A ring of 16 squares around 2/5 of a flux quantum

· A B C D ·
· E ○ F G H
I J K L M ·
N O P · · ·

A flux f = 2/5 threads the hole ○, and the lettered unit squares are field-free, with Neumann walls. Bound the lowest eigenvalue λ₁ of the continuum magnetic Laplacian.

Bounds, including those on the difference between two levels, are rounded outwards (lower ones down, upper ones up). Gaps and that difference come from the printed bounds.

For an upper bound, let ψ have constant modulus, and let its phase change only across the strips from the hole to the outside: B and E of length 1; KP of length 2; FGH of length 3. They add like resistors, to Σ1/length = 17/6, so λ₁ ≤ (4π/5)²/(16×17/6) ≤ 0.140.

From below, split ψ into its means on the squares and a remainder, which costs at least π². That gives 1/λ₁ ≤ 1/a + 1/π², where a is the lowest level of the squares' graph Laplacian, with the phase 4π/5 on JK and OP. Less 0.0495, that matrix has these Gaussian pivots:

square | neighbours | diagonal | pivot
A | B E | 1.9505 | 1.950
B | A C | 1.9505 | 1.438
C | B D F | 2.9505 | 2.255
D | C G | 1.9505 | 1.507
E | A J | 1.9505 | 1.182
F | C G L | 2.9505 | 2.341
G | D F H M | 3.9505 | 2.542
H | G | 0.9505 | 0.557
I | J N | 1.9505 | 1.950
J | E I K O | 3.9505 | 2.556
K | J L P | 2.9505 | 2.559
L | F K M | 2.9505 | 1.948
M | G L | 1.9505 | 0.310
N | I O | 1.9505 | 1.314
O | J N P | 2.9505 | 1.307
P | K O | 1.9505 | 0.0012

All 16 are positive, so a > 0.0495 and λ₁ ≥ 0.0492. On Crouzeix–Raviart triangles of diameter h:

h | edges | Liu's bound | linear Ritz | gap/Ritz | time
1 | 108 | 0.0554 | 0.0727 | 24% | 20 ms
1/2 | 408 | 0.0596 | 0.0665 | 10% | 40 ms
1/4 | 1584 | 0.0614 | 0.0643 | 4.5% | 90 ms
1/8 | 6240 | 0.0622 | 0.0634 | 1.9% | 0.4 s

Given Liu's bound on a higher level, Lehmann–Goerisch with quartic elements encloses two.

f | graph bound | given | λ₁ | λ₂ | strips' bound
1/16 | 0.00135 | λ₃ ≥ 0.593 | 0.001742 to 0.001743 | 0.2574 to 0.2575 | 3π²/8704 ≤ 0.00341
1/8 | 0.00540 | λ₃ ≥ 0.599 | 0.006924 to 0.006925 | 0.2470 to 0.2471 | 3π²/2176 ≤ 0.0137
1/4 | 0.0209 | λ₃ ≥ 0.615 | 0.02690 to 0.02691 | 0.2115 to 0.2116 | 3π²/544 ≤ 0.0545
3/8 | 0.0443 | λ₃ ≥ 0.629 | 0.05655 to 0.05656 | 0.1679 to 0.1680 | 27π²/2176 ≤ 0.123
2/5 | 0.0492 | λ₃ ≥ 0.631 | 0.06278 to 0.06279 | 0.1597 to 0.1598 | 6π²/425 ≤ 0.140
7/16 | 0.0560 | λ₃ ≥ 0.633 | 0.07127 to 0.07128 | 0.1491 to 0.1492 | 147π²/8704 ≤ 0.167
1/2 | 0.0619 | λ₃ ≥ 0.635 | 0.07840 to 0.07841 | 0.1406 to 0.1407 | 3π²/136 ≤ 0.218

At f = 1/2 they avoid crossing by 0.0621 to 0.0623, and the lower quartic state has these probabilities, in percent and uncertified:

  · 0.1 0.9 4.4 6.7   ·
  · 2.2   ○ 6.5 7.9 9.0
7.2 6.3 7.4 8.1 8.7   ·
8.2 8.1 8.3   ·   ·   ·